Cluster expansion of a lattice gas on the simple cubic lattice: how to share the energy among clusters

The infinite simple cubic lattice consists of the integer points (x, y, z), with metric R² = x² + y² + z². Each site has an occupation n = 0 or 1, and H = Σ V nᵢnⱼ + Σ W nᵢnⱼnₖ + Σ Y nᵢnⱼnₖnₗ − Σ μ nᵢ, counting each pair once, with couplings labelled by symmetry class. W₁ acts on every image of the right triangle (0,0,0), (1,0,0), (0,1,0) (12 per site). W₂ acts on every image of the straight row (0,0,0), (1,0,0), (2,0,0) (3 per site). Y acts on every image of the square (0,0,0), (1,0,0), (0,1,0), (1,1,0) (3 per site).

class | R² | example | pairs per site
1 | 1 | (0,0,0) to (1,0,0) | 3

Bound the ground-state energy per site, E₀, for (V₁, W₁, W₂, Y, μ) = (6, 1, 1, 1, 74), (3, 1, 1, 1, 43) and (4, 1, −1, 2, 26).

Lower bounds given as decimals are rounded down. Gaps come from the printed bounds.

With spatial averages θ = ⟨n⟩, P = ⟨nᵢnⱼ⟩, T = ⟨nᵢnⱼnₖ⟩ and U = ⟨nᵢnⱼnₖnₗ⟩, the energy per site is E = 3V₁P₁ + 12W₁T₁ + 3W₂T₂ + 3YU − μθ. If a cluster's energy ε averages to E over its symmetry images, then E₀ ≥ min ε. Equal shares divide each coefficient by the number of such terms in the cluster. Optimized shares, from a linear program, move weight between terms that are congruent under the lattice's symmetries. Consistent marginals also allow differences of congruent products that are not in H, which average to zero too. Every bound is checked exactly on all states. The clusters need not be nested, and a site's letter also stands for its value.

sites | cluster | terms in θ, P₁, T₁, T₂, U | states up to symmetry
6 | a (0,0,0), b (1,0,0), c (2,0,0), d (0,1,0), e (1,1,0), f (2,1,0) | 6, 7, 8, 2, 2 | 24
10 | a (0,0,−1), b (1,0,−1), c (0,−1,0), d (1,−1,0), e (0,0,0), f (1,0,0), g (0,1,0), k (1,1,0), l (0,0,1), m (1,0,1) | 10, 13, 24, 4, 4 | 123
12 | a (0,0,0), b (1,0,0), c (2,0,0), d (0,1,0), e (1,1,0), f (2,1,0), g (0,0,1), k (1,0,1), l (2,0,1), m (0,1,1), o (1,1,1), p (2,1,1) | 12, 20, 44, 4, 11 | 378
13 | a (−1,0,−1), b (0,0,−1), c (0,1,−1), d (−1,−1,0), e (0,−1,0), f (−1,0,0), g (0,0,0), k (1,0,0), l (0,1,0), m (1,1,0), o (0,−1,1), p (0,0,1), r (1,0,1) | 13, 18, 36, 3, 6 | 828

The 6-site cluster can be checked by hand. The table below lists its states up to symmetry, with their sums of the terms in θ, P₁, T₁, T₂, U, and their energies.
For (6, 1, 1, 1, 74), equal shares for (θ, P₁, T₁, T₂, U) are (−37/3, 18/7, 3/2, 3/2, 3/2), which gives ε₁ ≥ −1969/42. Better shares, whose longer fractions are not listed, reach −171/4.
For (3, 1, 1, 1, 43), equal shares are (−43/6, 9/7, 3/2, 3/2, 3/2), which gives ε₂ ≥ −550/21. Adding −(11/21)(ab + bc + de + ef) + (22/21)(ad + cf) + (4/7)(abd + ade + bcf + cef) − (4/7)(abe + bce + bde + bef), which averages to 0, gives ε₂′ ≥ −24.
For (4, 1, −1, 2, 26), equal shares are (−13/3, 12/7, 3/2, −3/2, 3), which gives ε₃ ≥ −292/21. Adding −(19/84)(ab + bc + de + ef) + (19/42)(ad + cf), which averages to 0, gives ε₃′ ≥ −13.

abcdef | sums of its terms | 42ε₁ | 42ε₂ | 42ε₂′ | 42ε₃ | 84ε₃′
000000 | 0, 0, 0, 0, 0 | 0 | 0 | 0 | 0 | 0
000001 | 1, 0, 0, 0, 0 | −518 | −301 | −301 | −182 | −364
000010 | 1, 0, 0, 0, 0 | −518 | −301 | −301 | −182 | −364
000011 | 2, 1, 0, 0, 0 | −928 | −548 | −570 | −292 | −603
000101 | 2, 0, 0, 0, 0 | −1036 | −602 | −602 | −364 | −728
000111 | 3, 2, 0, 1, 0 | −1275 | −732 | −776 | −465 | −968
001001 | 2, 1, 0, 0, 0 | −928 | −548 | −504 | −292 | −546
001010 | 2, 0, 0, 0, 0 | −1036 | −602 | −602 | −364 | −728
001011 | 3, 2, 1, 0, 0 | −1275 | −732 | −686 | −339 | −659
001100 | 2, 0, 0, 0, 0 | −1036 | −602 | −602 | −364 | −728
001101 | 3, 1, 0, 0, 0 | −1446 | −849 | −805 | −474 | −910
001110 | 3, 1, 0, 0, 0 | −1446 | −849 | −871 | −474 | −967
001111 | 4, 3, 1, 1, 0 | −1622 | −916 | −892 | −512 | −1024
010010 | 2, 1, 0, 0, 0 | −928 | −548 | −548 | −292 | −584
010011 | 3, 2, 1, 0, 0 | −1275 | −732 | −778 | −339 | −697
010101 | 3, 0, 0, 0, 0 | −1554 | −903 | −903 | −546 | −1092
010111 | 4, 3, 2, 1, 0 | −1559 | −853 | −945 | −449 | −936
011011 | 4, 4, 4, 0, 1 | −1325 | −673 | −673 | −62 | −124
011101 | 4, 2, 1, 0, 0 | −1793 | −1033 | −987 | −521 | −1023
011110 | 4, 3, 2, 0, 0 | −1622 | −916 | −1008 | −386 | −810
011111 | 5, 5, 5, 1, 1 | −1609 | −794 | −840 | −172 | −363
101101 | 4, 2, 0, 0, 0 | −1856 | −1096 | −1008 | −584 | −1092
101111 | 5, 4, 2, 1, 0 | −1969 | −1100 | −1008 | −559 | −1080
111111 | 6, 7, 8, 2, 2 | −1596 | −672 | −672 | 42 | 84

For (6, 1, 1, 1, 74), take vacancies only at (0,0,0), with periods (1,1,1), (1,−1,1), (−1,1,1) (4-site cell, space group Im-3m). Its moments (θ, P₁, T₁, T₂, U) are (3/4, 1/2, 1/4, 1/2, 0), so E₀ ≤ −42. The table gives a lowest state of each cluster under equal shares, and its lower bounds. Gaps, in brackets, are relative to the ordering energy (a uniformly random configuration’s energy minus this one’s), −487/16 + 42 = 185/16. Consistent marginals gain nothing over optimized shares on these clusters.

sites | lowest state | equal | optimized
6 | 101111 | −1969/42 (42%) | −171/4 (6.5%)
10 | 1111001111 | −3488/65 (101%) | −42
12 | 101111111101 | −44.458 (21%) | −42
13 | 1111110111111 | −680/13 (89%) | −42

So E₀ = −42. On 6 sites equal shares pick 101111, which, averaged over the cluster's symmetries, gives ⟨abe⟩ = 0 but ⟨abd⟩ = 1/2, although these are congruent.

For (3, 1, 1, 1, 43), take vacancies only where x + y − z ≡ 0 mod 3 (3-site cell, space group P-3m1). Its moments are (2/3, 1/3, 1/6, 0, 0), so E₀ ≤ −71/3. Gaps, in brackets, are relative to the ordering energy, −275/16 + 71/3 = 311/48. Consistent marginals gain nothing over optimized shares on these clusters.

sites | lowest state | equal | optimized
6 | 101111 | −550/21 (39%) | −24 (5.1%)
10 | 1111001111 | −2056/65 (123%) | −71/3
12 | 011101101110 | −24.331 (10%) | −71/3
13 | 1111110111111 | −386/13 (93%) | −71/3

So E₀ = −71/3.

For (4, 1, −1, 2, 26), take particles only where x + y + z ≡ 0 mod 2 (2-site cell, rock-salt order). Its moments are (1/2, 0, 0, 0, 0), so E₀ ≤ −13. Gaps, in brackets, are relative to the ordering energy, −17/2 + 13 = 9/2. Consistent marginals gain nothing over optimized shares on these clusters. An entry “same” repeats the bound to its left.

sites | lowest state | equal | optimized
6 | 101101 | −292/21 (20%) | −13
10 | 1111001111 | −1112/65 (91%) | −13
12 | 010101101010 | −13 | same
13 | 1011001001101 | −14 (22%) | −13

So E₀ = −13. On 6 sites equal shares pick 101101, which gives ⟨ad⟩ = 1 but ⟨ab⟩ = 0.

The linear programs for the two largest clusters took 0.2 s on 12 sites and 0.4 s on 13 sites.